Which operators carry a lower bound: 6 electrons in 6 orbitals of oxazole with its C2–H7 bond stretched to 2.35 Å

Oxazole (C₃H₃NO, SMILES c1cocn1, with its heavy atoms numbered from the left), with its C2–H7 bond stretched from 1.07 to 2.35 Å. Bond lengths in Å: C1–C2 1.36; C4–N 1.29. We keep 6 electrons in 6 delocalized RHF/6-31G orbitals, named by their main parts, and freeze the other 30. Filled in the mean field: 1 = π(C4–N) + π(C1–C2), 2 = σ(C2–H7), 3 = π(C4–N) − π(C1–C2). Empty: 4 = σ*(C2–H7), 5 = π*(C4–N) − π*(C1–C2), 6 = π*(C4–N) + π*(C1–C2).

Let a_p and b_p remove an up and a down electron from orbital p, and E_pq = a_p†a_q + b_p†b_q. Then H = Σ h_pq E_pq + ½ Σ (pq|rs) (E_pq E_rs − δ_qr E_ps) is defined by these rounded integrals, with h_pq = h_qp and (pq|rs) = (qp|rs) = (rs|pq). Any others are set to zero. That can drop small repulsion integrals. With that and the rounding, this H is only a model of the active space. Energies are in millihartree.
h11 = −1952, h22 = −1797, h33 = −1857, h44 = −1616, h55 = −1567, h66 = −1551, h13 = 90, h15 = 26, h16 = 35, h24 = −312, h35 = 130, h36 = −20, h56 = 107
(11|11) = 427, (11|22) = 192, (11|33) = 341, (11|44) = 192, (11|55) = 340, (11|66) = 411, (22|22) = 453, (22|33) = 268, (22|44) = 456, (22|55) = 253, (22|66) = 230, (33|33) = 368, (33|44) = 263, (33|55) = 359, (33|66) = 362, (44|44) = 493, (44|55) = 253, (44|66) = 228, (55|55) = 392, (55|66) = 356, (66|66) = 428
(13|13) = 84, (15|15) = 61, (16|16) = 85, (24|24) = 180, (35|35) = 82, (36|36) = 84, (56|56) = 97
(11|13) = 32, (11|15) = −52, (11|16) = −37, (11|24) = 53, (11|36) = −60, (11|56) = 36, (22|13) = −53, (22|15) = 24, (22|24) = 33, (22|35) = −73, (22|36) = 46, (22|56) = −69, (33|13) = −20, (33|24) = 93, (33|35) = −20, (33|56) = −23, (44|13) = −50, (44|15) = 24, (44|35) = −70, (44|36) = 46, (44|56) = −65, (55|15) = 26, (55|24) = 87, (55|36) = 32, (66|15) = −46, (66|16) = −19, (66|24) = 74, (66|36) = −52
(13|16) = −44, (13|24) = −26, (13|35) = 41, (13|56) = 85, (15|16) = 21, (15|36) = 66, (16|35) = 36, (16|56) = −38, (24|35) = −41, (24|36) = 28, (24|56) = −37, (35|36) = −16, (35|56) = 54

E₀ is the lowest energy of this finite-basis H for 6 electrons with total spin 0. ⟨H⟩ is linear in the moments γ_pq = ⟨E_pq⟩ and Γ(pq|rs) = ⟨E_pq E_rs⟩ − δ_qr γ_ps, the spin-free one- and two-electron reduced density matrices (RDMs). As H is real, we can take the state to be real, with γ_pq = γ_qp and Γ(pq|rs) = Γ(rs|pq) = Γ(qp|sr). Minimizing ⟨H⟩ over all values of the moments that meet a chosen set of necessary conditions is a semidefinite program, and gives a lower bound (the variational 2-RDM method, or bootstrap).

Our operators are the excitations E_pq, the triplet excitations M_pq = √6 b_p†a_q, the singlet pairs S_pq = b_q a_p + b_p a_q, the triplet pairs T_pq = √6 a_q a_p, the hole pairs S† and T†, and c_p = √2 a_p and c†. The square roots only clear fractions. Averaging a state over all directions of its spin leaves γ and Γ unchanged, so we always do so, for trial states too. Then γ and Γ determine the averages of our operators' products. Normal ordering gives
⟨M_pq†M_rs⟩ = 3δ_pr γ_qs − Γ(qp|rs) − 2Γ(qs|rp)
⟨S_pq†S_rs⟩ = Γ(pr|qs) + Γ(ps|qr)
For holes, add 2δ_pq w_rs + 2δ_rs w_pq − δ_ps w_rq − δ_rq w_ps to each Γ(pq|rs), where w = δ − γ.

The N-representability conditions that we impose are:
- Sum rules, two for the number of electrons and one for the total spin: R = Σ γ_pp − 6, R_pq = Σ_r Γ(pq|rr) − 5γ_pq and V_pq = Σ_r Γ(pr|rq) + γ_pq are zero.
- Box bounds: 0 ≤ γ_pp ≤ 2, 0 ≤ Γ(pp|qq) ≤ 4, and any other γ is within ±1 and Γ within ±2.
- ⟨A†A⟩ ≥ 0 for each single operator A above.
- The square O†O has ⟨O†O⟩ ≥ 0 for every real combination O of the operators in a chosen basis, so that their moment matrix ⟨A†B⟩ is positive semidefinite. It has a block for each type of operator, and the constant 1 counts as type E. Complete blocks give the P (S, T), Q (S†, T†) and G (E, M) conditions.

This H is small enough to diagonalize, so we do that first. To make a trial state, we take the main kets of the exact lowest state, and optimize and round their amplitudes. This trial state, which we don't normalize, gives an upper bound. In its kets, pq creates the singlet pair a_p†b_q† + a_q†b_p†, and pp creates a_p†b_p†.
ψ = 200|11 22 33⟩ − 77|11 33 44⟩ − 27|11 22 55⟩ + 19|13 22 56⟩ − 18|22 33 66⟩ − 17|11 22 66⟩ + 15|11 22 35⟩ + 11|11 44 55⟩ − 11|22 33 55⟩ + 9|15 22 33⟩ − 7|11 24 33⟩ + 7|11 44 66⟩ − 7|13 44 56⟩ + 7|16 22 35⟩ + 7|33 44 66⟩ − 6|11 35 44⟩ + 6|22 55 66⟩ − 5|22 33 56⟩ + 4|11 24 35⟩ − 4|15 33 44⟩ + 4|33 44 55⟩ + 3|11 22 56⟩ − 3|11 24 36⟩ − 3|16 35 44⟩ + 2|11 24 55⟩ + 2|33 44 56⟩ − 2|44 55 66⟩
Its energy is U ≈ −7060.437, and its correlation energy, counted from its first ket, is 132. The orbitals hold 1.95, 1.74, 1.91, 0.26, 0.08 and 0.06 electrons. By the gap we mean U minus the lower bound, and by a gain or loss a rise or fall of the lower bound. We also use E₀ to judge our progress and decide when to stop.

We start with all 157 operators in the basis. The bound is then −7067.65, and the gap is 7.21. Adding the T1 and T2 conditions as well, ⟨O†O + OO†⟩ ≥ 0 for every cubic O, would leave 1.269. The question is which of our operators the bound needs, if we let the gap grow to a limit of about 57. Choices are made before rounding, and ties or very near ties are broken arbitrarily. Gains, losses and computed bounds follow from the rounded gaps, so a very small gain or loss shows as zero. Moments, matrix entries, weights and other diagnostics are each rounded from unrounded values, so they can disagree in the last digits, or show as zero when small. Numbers are computed in floating point unless they are called proved. Proved bounds are rounded outwards, and the windows between them come from the printed numbers, as do percentages. By the minimizer we mean the optimal moments, taken near their analytic centre if they aren't unique.

Leaving aside the smallest blocks:
block | operators | gap without it | gap with no other block
E | 37 | 253.5 | 68.5
M | 36 | 11.96 | 2140
S | 21 | 9.42 | 4437
S† | 21 | 8.94 | 4438
T | 15 | 7.39 | 9953
T† | 15 | 7.22 | 9876

The dual solution is a certificate: it writes ⟨H⟩ as the bound plus nonnegative terms, such as weighted squares. A term's slack is its value in ψ, so the slacks add up to the gap and show where the bound, or ψ, falls short. In a tight certificate, an operator's square can therefore have a large weight only if the operator nearly annihilates ψ. A certificate's split into squares isn't unique, so squares that we quote in different places can come from different splits.

These are some of the certificate's main squares:
weight | operator | slack
179 | E24 + 0.4 E42 − 0.19 E44 − 0.18 E35 + … | 1.5
170 | E44 + E22 − 0.44 E35 − 2.45 + … | 0.6
88 | S56 + 0.37 S66 + 0.32 S55 − 0.17 S16 + … | 0.4
69 | E35 + 0.36 E56 + 0.34 E13 − 0.26 E36 + … | 0.5
63 | E36 + 0.74 E15 + 0.38 E56 − 0.33 E16 + … | 0.5
37 | E13 + 0.77 E56 + 0.73 E65 + 0.8 + … | 0.3
31 | M16 + 0.51 M35 + 0.35 M56 − 0.27 M33 + … | 0.5
17 | S44 − 0.48 S24 + 0.37 S22 | 0.03
To see why E24 and E42 go together, note that E24|11 33 44⟩ = E42|11 22 33⟩. These kets have amplitudes −77 and 200 in ψ, so they cancel in E24 + 0.39 E42. Its square averages to 0.010 in ψ, against 0.27 for E24 alone.
The sum E22 + E44 counts the electrons in σ(C2–H7) and σ*(C2–H7) together, and that number fluctuates much less than its parts: its variance is 0 in ψ, against 0.45 for E44 alone.
Since S56 takes an electron from the nearly empty orbital 6, it nearly annihilates ψ, and its square averages to only 0.048 there.

Losses from leaving out sum rules instead: the R_pp → 0.00; the other R_pq → 0.00; the spin rules → 0.05; all but R → 0.12.

We first remove the whole of blocks T, T†, c and c†, which leaves a gap of 7.47. We then try removing each operator in turn, and drop E11, E12, E14, E21, E23, E25, E26, E32, E34, E41, E43, E45, E46, E52, E54, E62, E64, M11, M12, M14, M21, M22, M23, M24, M25, M26, M32, M34, M41, M42, M43, M44, M45, M46, M52, M54, M62, M64, S12, S14, S23, S25, S26, S34, S45, S46, S12†, S14†, S23†, S24†, S25†, S26†, S34†, S35†, S45† and S46†, which add little. That leaves a gap of 7.69. From here we remove one operator at a time. Removing an operator is like adding an infinite ε to its diagonal entry in the moment matrix. As ε grows, the bound falls at the rate Z, the operator's diagonal entry in the certificate's Gram matrix. But Z shrinks as other operators take over, at first over the range r = −Z/(dZ/dε). So Zr is a rough guide to the loss. It is usually too low, and far too low if the others can't take over fully. One extra solve gives Z and r for every operator, from the interior-point solver's Hessian on the central path at a barrier weight of gap/200. The first time, we try every removal by solving again. After that we try the four with the least Zr, five at random, and those that lost least when last tried. We take the one that loses least, and the tables show it with a random sample of the others that we tried.

Next we remove S16, which leaves a gap of 7.72.

With 58 operators left, the gap is 7.72. We try 12 removals, and show 7.
operator | Z | r | Zr | loss
M15 | 8.3 | 0.033 | 0.27 | 0.58
M53 | 1.0 | 1.2 | 1.2 | 2.66
M63 | 0.25 | 0.87 | 0.22 | 0.48
S15 | 12 | 0.029 | 0.35 | 0.27
S35 | 12 | 0.016 | 0.19 | 0.18
S13† | 37 | 0.013 | 0.48 | 0.13
S56† | 1.2 | 0.27 | 0.32 | 0.17
We remove S13†, which puts a singlet pair into π(C4–N) + π(C1–C2) and π(C4–N) − π(C1–C2). That makes the constant matter more: its loss rises from 79.1 to 195.5.
The new minimizer has Γ(11|33) = 3.71 (3.75 in ψ). For A = S13†, B = S11† and C = S56†,
⟨A†A⟩ = 2 − γ11 − γ33 + Γ(11|33) + Γ(13|31) = 0.0382
⟨A†B⟩ = −2γ13 + 2Γ(11|13) = 0.004, ⟨B†B⟩ = 4 − 4γ11 + 2Γ(11|11) = 0.09
⟨A†C⟩ = Γ(15|36) + Γ(16|35) = −0.283, ⟨B†C⟩ = 2Γ(15|16) = −0.14, ⟨C†C⟩ = 2 − γ55 − γ66 + Γ(55|66) + Γ(56|65) = 1.89
So O = A + 0.2B + 0.16C has ⟨O†O⟩ = −0.0077, against 0.0024 in ψ.

Next we remove these, with the gap after each: S36 → 7.96; S15 → 8.05; S35 → 8.09.

With 54 operators left, the gap is 8.09. We try 11 removals, and show 8.
operator | Z | r | Zr | loss
E16 | 69 | 0.041 | 2.8 | 23.0
E61 | 2.0 | 0.87 | 1.7 | 2.79
M33 | 2.0 | 0.14 | 0.28 | 0.53
M63 | 0.35 | 1.7 | 0.60 | 0.99
S33 | 1.2 | 1.4 | 1.7 | 2.17
S33† | 5.2 | 0.069 | 0.36 | 0.39
S36† | 5.9 | 0.062 | 0.37 | 0.59
S56† | 0.15 | 1.0 | 0.15 | 0.26
We remove S56†.
The new minimizer has Γ(11|66) = 0.034 (0.054 in ψ) and γ66 = 0.066 (0.057 in ψ). For A = S16†, B = S15† and C = S56†,
⟨A†A⟩ = 2 − γ11 − γ66 + Γ(11|66) + Γ(16|61) = 0.0024
⟨A†B⟩ = −γ56 + Γ(11|56) + Γ(15|61) = −0.0089, ⟨B†B⟩ = 2 − γ11 − γ55 + Γ(11|55) + Γ(15|51) = 0.051
⟨A†C⟩ = −γ15 + Γ(15|66) + Γ(16|65) = −0.080, ⟨B†C⟩ = −γ16 + Γ(15|56) + Γ(16|55) = −0.03, ⟨C†C⟩ = 2 − γ55 − γ66 + Γ(55|66) + Γ(56|65) = 1.88
So O = A + 0.2B + 0.05C has ⟨O†O⟩ = −0.0030, against 0.0075 in ψ.

Next we remove M33, which leaves a gap of 8.80.

With 52 operators left, the gap is 8.80. We try 9 removals, and show 6.
operator | Z | r | Zr | loss
E65 | 53 | 0.16 | 8.5 | 14.94
M15 | 10 | 0.071 | 0.71 | 0.68
M16 | 27 | 0.091 | 2.5 | 3.75
M51 | 0.18 | 1.9 | 0.34 | 0.50
M55 | 3.6 | 0.061 | 0.22 | 0.34
S33† | 4.7 | 0.10 | 0.47 | 0.47
We remove M55.
The new minimizer has Γ(66|66) = 0.058 (0.030 in ψ) and Γ(55|66) = 0.063 (0.030 in ψ). For A = M66, B = M55, C = M15 and D = M53,
⟨A†A⟩ = 3γ66 − 3Γ(66|66) = 0.018
⟨A†B⟩ = −Γ(55|66) − 2Γ(56|65) = −0.047, ⟨B†B⟩ = 3γ55 − 3Γ(55|55) = 0.106
⟨A†C⟩ = −Γ(15|66) − 2Γ(16|65) = 0.004, ⟨B†C⟩ = −3Γ(15|55) = 0.034, ⟨C†C⟩ = 3γ55 − 2Γ(11|55) − Γ(15|51) = 0.10
⟨A†D⟩ = −Γ(35|66) − 2Γ(36|65) = 0.00, ⟨B†D⟩ = 3γ35 − 3Γ(35|55) = 0.50, ⟨C†D⟩ = −3Γ(15|35) = −0.11, ⟨D†D⟩ = 3γ33 − 2Γ(33|55) − Γ(35|53) = 5.61
So O = A + 0.8B − 0.3C − 0.1D has ⟨O†O⟩ = −0.030, against 0.046 in ψ.

Next we remove these, with the gap after each: M51 → 9.62; M63 → 10.06.

With 49 operators left, the gap is 10.06. We try 11 removals, and show 5.
operator | Z | r | Zr | loss
E16 | 93 | 0.069 | 6.4 | 32.7
E22 | 185 | 0.24 | 44 | 511
E35 | 128 | 1.0 | 128 | 178.4
M15 | 2.2 | 0.073 | 0.16 | 0.30
S33† | 7.9 | 0.18 | 1.4 | 1.24
We remove M15. That makes the constant matter more: its loss rises from 222.6 to 332.

With 48 operators left, the gap is 10.36. We try 9 removals, and show 6.
operator | Z | r | Zr | loss
E56 | 54 | 0.21 | 11 | 29.4
M31 | 1.5 | 0.20 | 0.30 | 0.50
S33 | 1.2 | 2.4 | 2.9 | 4.70
S15† | 6.5 | 0.063 | 0.41 | 0.46
S16† | 32 | 0.0077 | 0.25 | 0.25
S66† | 0.64 | 1.9 | 1.2 | 1.91
We remove S16†. That makes the constant matter more: its loss rises from 332 to 541.
The new minimizer has Γ(11|66) = 0.023 (0.054 in ψ) and Γ(33|33) = 1.84 (1.87 in ψ). For A = S16†, B = S11† and C = S33†,
⟨A†A⟩ = 2 − γ11 − γ66 + Γ(11|66) + Γ(16|61) = 0
⟨A†B⟩ = −2γ16 + 2Γ(11|16) = 0.012, ⟨B†B⟩ = 4 − 4γ11 + 2Γ(11|11) = 0.091
⟨A†C⟩ = 2Γ(13|63) = −0.010, ⟨B†C⟩ = 2Γ(13|13) = 0.083, ⟨C†C⟩ = 4 − 4γ33 + 2Γ(33|33) = 0.101
So O = A − 0.5B + 0.5C has ⟨O†O⟩ = −0.016, against 0.016 in ψ.

With 47 operators left, the gap is 10.61. We try 9 removals, and show 6.
operator | Z | r | Zr | loss
E42 | 29 | 1.7 | 49 | 75.3
E66 | 9.2 | 0.31 | 2.9 | 88.7
M31 | 1.4 | 0.20 | 0.28 | 0.39
M66 | 2.4 | 0.050 | 0.12 | 0.44
S11 | 1.2 | 2.3 | 2.8 | 4.44
S55 | 16 | 0.36 | 5.8 | 4.04
We remove M31, which moves an electron from π(C4–N) + π(C1–C2) to π(C4–N) − π(C1–C2) and flips its spin. That makes E33 matter more: its loss rises from 347 to 483.
The new minimizer has Γ(66|66) = 0.064 (0.030 in ψ) and Γ(13|13) = 0.041 (0.027 in ψ; coefficient 84 in ⟨H⟩). For A = M13, B = M66, C = M31 and D = M16,
⟨A†A⟩ = 3γ33 − 2Γ(11|33) − Γ(13|31) = 0.087
⟨A†B⟩ = −Γ(13|66) − 2Γ(16|63) = −0.016, ⟨B†B⟩ = 3γ66 − 3Γ(66|66) = 0.006
⟨A†C⟩ = −3Γ(13|13) = −0.124, ⟨B†C⟩ = −Γ(13|66) − 2Γ(16|63) = −0.016, ⟨C†C⟩ = 3γ11 − 2Γ(11|33) − Γ(13|31) = 0.216
⟨A†D⟩ = 3γ36 − 2Γ(11|36) − Γ(13|61) = −0.029, ⟨B†D⟩ = −3Γ(16|66) = 0.004, ⟨C†D⟩ = −3Γ(13|16) = −0.054, ⟨D†D⟩ = 3γ66 − 2Γ(11|66) − Γ(16|61) = 0.17
So O = A + B + 0.7C + 0.3D has ⟨O†O⟩ = −0.052, against 0.12 in ψ.

Next we remove these, with the gap after each: M66 → 11.32; S15† → 11.72.

With 44 operators left, the gap is 11.72. We try 12 removals, and show 9.
operator | Z | r | Zr | loss
E35 | 127 | 1.1 | 140 | 191.5
M13 | 3.9 | 0.11 | 0.43 | 0.93
M36 | 2.2 | 0.21 | 0.46 | 0.88
S13 | 2.5 | 1.4 | 3.5 | 5.38
S24 | 10 | 0.043 | 0.43 | 0.61
S22† | 11 | 0.084 | 0.92 | 0.38
S33† | 11 | 0.31 | 3.4 | 1.76
S36† | 3.8 | 0.13 | 0.49 | 0.79
S55† | 0.53 | 2.0 | 1.1 | 1.82
We remove S22†, which puts a singlet pair into σ(C2–H7).
The new minimizer has Γ(22|22) = 1.686 (1.73 in ψ), γ22 = 1.740, γ44 = 0.27, Γ(24|24) = −0.667 and Γ(44|44) = 0.27. For O = S22† + 0.4 S44†,
⟨O†O⟩ = [4 − 4γ22 + 2Γ(22|22)] + 0.16[4 − 4γ44 + 2Γ(44|44)] + 1.6Γ(24|24) = 0.412 + 0.554 − 1.067 = −0.101, against 0.001 in ψ.

Next we remove these, with the gap after each: S44† → 12.10; S36† → 12.97; M13 → 13.85.

With 40 operators left, the gap is 13.85. We try 11 removals, and show 8.
operator | Z | r | Zr | loss
E13 | 108 | 0.51 | 55 | 120.5
E33 | 50 | 0.13 | 6.5 | 934
E36 | 126 | 0.67 | 84 | 291
M35 | 3.5 | 0.18 | 0.63 | 1.66
M36 | 2.2 | 0.28 | 0.62 | 1.10
S13 | 3.0 | 1.4 | 4.2 | 5.28
S22 | 4.2 | 2.3 | 10 | 18.5
S66† | 0.59 | 1.6 | 0.94 | 1.38
We remove M36.
The new minimizer has Γ(55|66) = 0.13 (0.03 in ψ) and Γ(35|66) = −0.05 (0.00 in ψ; coefficient 0 in ⟨H⟩). For A = M56, B = M36 and C = M65,
⟨A†A⟩ = 3γ66 − 2Γ(55|66) − Γ(56|65) = 0.03
⟨A†B⟩ = −2Γ(35|66) − Γ(36|65) = 0.09, ⟨B†B⟩ = 3γ66 − 2Γ(33|66) − Γ(36|63) = 0.19
⟨A†C⟩ = −3Γ(56|56) = −0.06, ⟨B†C⟩ = −3Γ(36|56) = 0.09, ⟨C†C⟩ = 3γ55 − 2Γ(55|66) − Γ(56|65) = 0.13
So O = A − 0.6B + 0.6C has ⟨O†O⟩ = −0.10, against 0.045 in ψ.

Next we remove these, with the gap after each: M61 → 16.31; M53 → 16.38; M16 → 16.46.

With 36 operators left, the gap is 16.46. We try 8 removals, and show 7.
operator | Z | r | Zr | loss
E61 | 5.2 | 2.1 | 11 | 15.2
E63 | 8.0 | 2.0 | 16 | 31.5
M35 | 0.62 | 0.28 | 0.17 | 0.13
S24 | 8.3 | 0.12 | 1.0 | 1.42
S11† | 15 | 0.13 | 2.0 | 2.02
S33† | 12 | 0.33 | 4.0 | 2.26
S55† | 0.58 | 2.0 | 1.2 | 1.84
We remove M35.
The new minimizer has Γ(55|66) = 0.15 (0.03 in ψ). For A = M56, B = M65 and C = M35,
⟨A†A⟩ = 3γ66 − 2Γ(55|66) − Γ(56|65) = 0.016
⟨A†B⟩ = −3Γ(56|56) = −0.029, ⟨B†B⟩ = 3γ55 − 2Γ(55|66) − Γ(56|65) = 0.051
⟨A†C⟩ = −3Γ(35|65) = 0.013, ⟨B†C⟩ = −Γ(35|56) − 2Γ(36|55) = 0.058, ⟨C†C⟩ = 3γ55 − 2Γ(33|55) − Γ(35|53) = 0.23
So O = A + 0.7B − 0.2C has ⟨O†O⟩ = −0.012, against 0.052 in ψ.

Next we remove these, with the gap after each: S24 → 17.91; S55† → 20.00.

With 33 operators left, the gap is 20.00. We try 10 removals, and show 7.
operator | Z | r | Zr | loss
E42 | 32 | 3.7 | 118 | 152.9
E53 | 7.7 | 2.7 | 21 | 31.5
E66 | 17 | 0.19 | 3.2 | 285
S13 | 3.8 | 1.8 | 6.8 | 7.49
S56 | 87 | 0.30 | 26 | 7.57
S11† | 11 | 0.11 | 1.2 | 0.74
S66† | 0.54 | 1.5 | 0.81 | 0.82
We remove S11†, which puts a singlet pair into π(C4–N) + π(C1–C2).
The new minimizer has Γ(33|33) = 1.721 (1.87 in ψ), Γ(13|13) = −0.009 (0.03 in ψ; coefficient 84 in ⟨H⟩), Γ(16|16) = −0.30 (−0.17 in ψ; coefficient 85 in ⟨H⟩), γ11 = 1.943, γ33 = 1.854, γ66 = 0.08, Γ(11|11) = 1.915, Γ(36|36) = −0.16 and Γ(66|66) = 0.08. For O = S11† + 0.8 S33† + 0.2 S66†,
⟨O†O⟩ = [4 − 4γ11 + 2Γ(11|11)] + 0.64[4 − 4γ33 + 2Γ(33|33)] + 0.04[4 − 4γ66 + 2Γ(66|66)] + 3.2Γ(13|13) + 0.8Γ(16|16) + 0.64Γ(36|36) = 0.058 + 0.017 + 0.154 − 0.029 − 0.240 − 0.102 = −0.142, against 0.11 in ψ.

Next we remove these, with the gap after each: S33† → 20.83; S66† → 20.83.

With 30 operators left, the gap is 20.83. We try 11 removals, and show 7.
operator | Z | r | Zr | loss
E66 | 23 | 0.13 | 3.0 | 286
M56 | 20 | 0.32 | 6.4 | 4.38
M65 | 11 | 0.40 | 4.4 | 4.38
S13 | 3.9 | 1.9 | 7.4 | 9.2
S22 | 3.5 | 2.3 | 8.1 | 16.6
S55 | 22 | 0.89 | 20 | 14.4
S56 | 94 | 0.38 | 36 | 9.3
We remove M56.
The new minimizer has Γ(55|66) = 0.14 (0.03 in ψ) and Γ(56|56) = 0.061 (0.031 in ψ; coefficient 97 in ⟨H⟩). For A = M56 and B = M65,
⟨A†A⟩ = 3γ66 − 2Γ(55|66) − Γ(56|65) = 0
⟨A†B⟩ = −3Γ(56|56) = −0.18, ⟨B†B⟩ = 3γ55 − 2Γ(55|66) − Γ(56|65) = 0.04
So O = A + 0.9B has ⟨O†O⟩ = −0.29, against 0.070 in ψ.

Next we remove M65, which leaves a gap of 25.21.

With 28 operators left, the gap is 25.21. We try 9 removals, and show 8.
operator | Z | r | Zr | loss
1 | 2102 | 0.020 | 42 | 1081
E15 | 115 | 0.38 | 44 | 297
E63 | 10 | 2.0 | 20 | 33.5
E66 | 26 | 0.12 | 3.1 | 283
S13 | 3.3 | 1.3 | 4.3 | 4.8
S33 | 2.1 | 3.0 | 6.3 | 11.0
S44 | 19 | 1.4 | 27 | 16.6
S56 | 49 | 0.17 | 8.3 | 4.9
We remove S13, which takes a singlet pair from π(C4–N) + π(C1–C2) and π(C4–N) − π(C1–C2). That makes E63 matter more: its loss rises from 33.5 to 46.7.
The new minimizer has Γ(16|35) = −0.22 (−0.04 in ψ; coefficient 72 in ⟨H⟩), Γ(15|36) = −0.40 (−0.25 in ψ; coefficient 132 in ⟨H⟩), Γ(56|65) = −0.04 (0.02 in ψ; coefficient 97 in ⟨H⟩), Γ(11|33) = 3.65, Γ(13|31) = −1.82 and Γ(55|66) = 0.06. For O = S56 + 0.3 S13,
⟨O†O⟩ = [Γ(55|66) + Γ(56|65)] + 0.09[Γ(11|33) + Γ(13|31)] + 0.6[Γ(15|36) + Γ(16|35)] = 0.020 + 0.165 − 0.372 = −0.187, against 0.045 in ψ.

Next we remove S56, which leaves a gap of 30.4.

With 26 operators left, the gap is 30.4. We try 9 removals, and show 8.
operator | Z | r | Zr | loss
1 | 2093 | 0.016 | 33 | 1201
E13 | 113 | 0.28 | 32 | 237.4
E33 | 79 | 0.10 | 7.9 | 1292
E53 | 10 | 2.6 | 26 | 49.0
E61 | 8.6 | 2.5 | 22 | 33.2
E66 | 26 | 0.16 | 4.2 | 485
S11 | 1.3 | 3.3 | 4.3 | 8.8
S33 | 1.7 | 3.1 | 5.3 | 10.4
We remove S11, which takes a singlet pair from π(C4–N) + π(C1–C2). That makes E61 matter more: its loss rises from 33.2 to 166.0.
The new minimizer has Γ(16|16) = −0.45 (−0.17 in ψ; coefficient 85 in ⟨H⟩), Γ(11|11) = 1.85 and Γ(66|66) = 0.03. For O = S66 + 0.2 S11,
⟨O†O⟩ = 2Γ(66|66) + 0.08Γ(11|11) + 0.8Γ(16|16) = 0.060 + 0.148 − 0.360 = −0.152, against 0.075 in ψ.

With 25 operators left, the gap is 39.2. We try 9 removals, and show 8.
operator | Z | r | Zr | loss
E16 | 148 | 1.0 | 148 | 374
E24 | 167 | 2.3 | 384 | 334
E31 | 26 | 0.83 | 22 | 209.8
E33 | 75 | 0.084 | 6.3 | 1288
E66 | 24 | 0.14 | 3.4 | 484
S22 | 3.7 | 2.2 | 8.1 | 17.7
S33 | 1.9 | 2.8 | 5.3 | 11.1
S66 | 21 | 0.31 | 6.5 | 7.3
We remove S66. That makes E63 matter more: its loss rises from 44.7 to 180.0.
The new minimizer has Γ(36|36) = −0.43 (−0.16 in ψ; coefficient 84 in ⟨H⟩), Γ(33|33) = 1.74 and Γ(66|66) = 0. For O = S66 + 0.2 S33,
⟨O†O⟩ = 2Γ(66|66) + 0.08Γ(33|33) + 0.8Γ(36|36) = 0.00 + 0.14 − 0.34 = −0.20, against 0.082 in ψ.

With 24 operators left, the gap is 46.5. We try 10 removals, and show 9.
operator | Z | r | Zr | loss
E13 | 105 | 0.18 | 19 | 287
E15 | 120 | 0.79 | 95 | 392
E33 | 69 | 0.082 | 5.7 | 1283
E56 | 75 | 0.078 | 5.9 | 252.8
E66 | 20 | 0.11 | 2.2 | 483
S22 | 3.8 | 2.1 | 8.0 | 18.0
S33 | 0.92 | 2.3 | 2.1 | 3.9
S44 | 19 | 1.2 | 23 | 18.0
S55 | 20 | 0.44 | 8.8 | 3.9
We remove S33, which takes a singlet pair from π(C4–N) − π(C1–C2). That makes E53 matter more: its loss rises from 43.0 to 167.4.
The new minimizer has Γ(35|35) = −0.44 (−0.26 in ψ; coefficient 82 in ⟨H⟩), Γ(55|55) = 0 (0.04 in ψ) and Γ(33|33) = 1.73. For O = S55 + 0.2 S33,
⟨O†O⟩ = 2Γ(55|55) + 0.08Γ(33|33) + 0.8Γ(35|35) = 0.00 + 0.14 − 0.35 = −0.21, against 0.028 in ψ.

Next we remove S55, which leaves a gap of 50.4.

Every removal that we try now would take the gap past our limit, so we stop. A check of all the removals shows that the cheapest, of S22, would raise it to 68.5. We end with these 22 operators, for which the bound is −7110.8 and the gap is 50.4:
Block E: all but E11, E12, E14, E21, E23, E25, E26, E32, E34, E41, E43, E45, E46, E52, E54, E62 and E64
Block S: S22, S44

Losses don't add. Two operators that can stand in for each other lose more together than the sum, and two that need each other lose less. We try a random 40 of the 197 pairs that share an orbital or a block. These are the three that lose most relative to the sum, the two that lose least, and three more at random:
A | B | without A | without B | without both
E15 | E51 | 391 | 132.6 | 1478
E16 | E53 | 366 | 167.4 | 653
E22 | E44 | 2091 | 2174 | 2477
E35 | E44 | 392 | 2174 | 2577
E42 | S44 | 136.9 | 18.1 | 304
E55 | E66 | 1246 | 485 | 1266
E56 | E65 | 251 | 264 | 2681
S22 | S44 | 18.1 | 18.1 | 18.1

For comparison, a greedy search upwards from an empty basis picks these, with the gap after each: M13, M16 and M35 → 9123; M56 → 8543; M61 → 7954; M65 → 7607; M11 → 7345; M15 → 6915; M36 → 6485; M66 → 5891; M55 → 5481; M33 → 4935; M53 → 4473; S22†, S24† and S44† → 3689; S11, S33, S55 and S66 → 3013; S15 and S16 → 2865.

The sum-of-squares certificate for the conditions that we chose, rounded to rational numbers and verified in exact arithmetic, proves E₀ ≥ −7110.9. These are some of its main squares:
weight | operator | slack
210 | E44 + 0.97 E22 + 0.38 E33 − 2.69 + … | 3
160 | E16 + 0.26 E61 + 0.23 E35 − 0.27 + … | 10
156 | E24 + 0.42 E42 − 0.29 E35 − 0.74 + … | 3
119 | E15 + 0.29 E55 + 0.23 E36 − 0.4 + … | 5
111 | E35 + 0.23 E53 + 0.22 E55 − 0.48 + … | 3
30 | S44 + 0.4 S22 | 0.02
The sum E22 + E44 counts the electrons in σ(C2–H7) and σ*(C2–H7) together, and that number fluctuates much less than its parts: its variance is 0 in ψ, against 0.45 for E22 alone.

With the trial state, we have proved −7110.9 ≤ E₀ ≤ −7060.4, a window of 50.5, or 38% of ψ's correlation energy. Our earlier diagonalization gave E₀ ≈ −7061.4, so the lower bound is off by 49.5 and the upper by 1.0.